A Delsarte–Yudin test of the axes through an extended cyclic code of length 5 and dimension 4 over GF(3) as a ground state of exp(−4r²) on ℝP⁹

N = 81 undirected axes in ℝ¹⁰ act as classical particles. Two at an angle θ have the distance r = sin θ. The energy E sums exp(−4r²) over all 3240 pairs, and E₀ is its minimum. The candidate is the axes through the sequences of length 4 over GF(3) that obey the linear recurrence with characteristic polynomial z⁴ + 2, each followed by its sum, with each symbol replaced by a vertex of an equilateral triangle centred at 0 and the whole vector normalized.

Bounds are rounded outwards (lower ones down, upper ones up). Unlike other decimals, differences from a bound (also as percentages) use its printed value.

Words that differ in w places have the inner product 1 − (3/10)w. The code is linear, and listing it gives each word's partners as 20 at w = 2, 20 at w = 3, 30 at w = 4, 10 at w = 5. For axes these inner products are squared.

With t = cos²θ, a pair has f(t) = exp(4t − 4). The zonal polynomials of ℝP⁹ are P₁ = (10t − 1)/9, P₂ = (56t² − 24t + 1)/33, P₃ = (1344t³ − 1120t² + 210t − 5)/429, … Decimals are calculated from unrounded values, and then rounded.
t | partners n | f | P₁ | P₂ | P₃
1/100 | 20 | 0.0190631 | −1/10 | 29/1250 | −2851/406250
1/25 | 30 | 0.0214936 | −1/15 | 27/6875 | 8823/2234375
4/25 | 20 | 0.0347353 | 1/15 | −293/6875 | 28297/2234375
1/4 | 10 | 0.0497871 | 1/6 | −1/22 | −1/286
So E/N = ½ Σ n f = 1.10932. The candidate's structure factors S_k = 1 + Σ n P_k are S₁ = 0, S₂ = 378/1375, S₃ = 534654/446875, so it's a 1-design. Any configuration's S_k are sums of squares, and for h = Σ c_k P_k,
2E/N = 81c₀ − h(1) + Σ n (f − h) + Σ_(k≥1) c_k S_k.
A bound needs h ≤ f and c₁, c₂, … ≥ 0.

Interpolating f at its own 1/100, 1/100, 1/25, 1/25, 4/25, 4/25, 1/4, 1/4 gives Newton coefficients 0.0190631, 0.0762525, 0.158793, 0.215991, 0.241561, 0.207804, 0.153977, 0.095098, and h = 0.0322793 + 0.189208 P₁ + 0.311875 P₂ + 0.25614 P₃ + 0.129554 P₄ + 0.0434937 P₅ + 0.00932198 P₆ + 0.000992539 P₇. It proves E₀/N ≥ 0.8208, and misses the candidate by (c₂S₂ + c₃S₃ + c₄S₄ + c₅S₅ + c₆S₆ + c₇S₇)/2 ≈ 0.29.

In an ideal 2-design, the 80 partners would have Σt = 71/10, Σt² = 41/40. Radau quadrature puts them at 0 and the root of 284t − 41, that is at 0, 0.1444, with weights 30.82, 49.18. Let h touch f nearby. The divided differences of f at 0, 1/7, 1/7 are
order 0: 0.0183156, 0.0324332, 0.0324332
order 1: 0.0988232, 0.129733
order 2: 0.216368
Newton's products expand as
t = 1/10 + (9/10) P₁
t(t − 1/7) = 3/280 + (9/35) P₁ + (33/56) P₂
So h = 0.0305162 + 0.144578 P₁ + 0.127503 P₂. The slack f − h = t(t − 1/7)² f⁽³⁾(ξ)/6 is nonnegative, like every derivative of f. Hence E₀/N ≥ (81c₀ − h(1))/2 ≈ (81 × 0.0305162 − 0.302597)/2, and
1.0846 ≤ E₀/N ≤ 1.1094.

These bounds differ by 0.0248, which is 14% of the 0.182 saved over random positions. Of the slack, 1.9% comes from t = 1/100, 7.0% from t = 1/25, 0.6% from t = 4/25, 19.6% from t = 1/4 and 70.9% from S₂. The candidate is not a ground state: numerical descent reaches a verified E/N ≤ 1.0877, which is below the candidate's E/N by 0.0216, or 87% of the gap. So 1.0846 ≤ E₀/N ≤ 1.0877.

Lower degrees give 1.044 (degree 1, contacts at 0.089).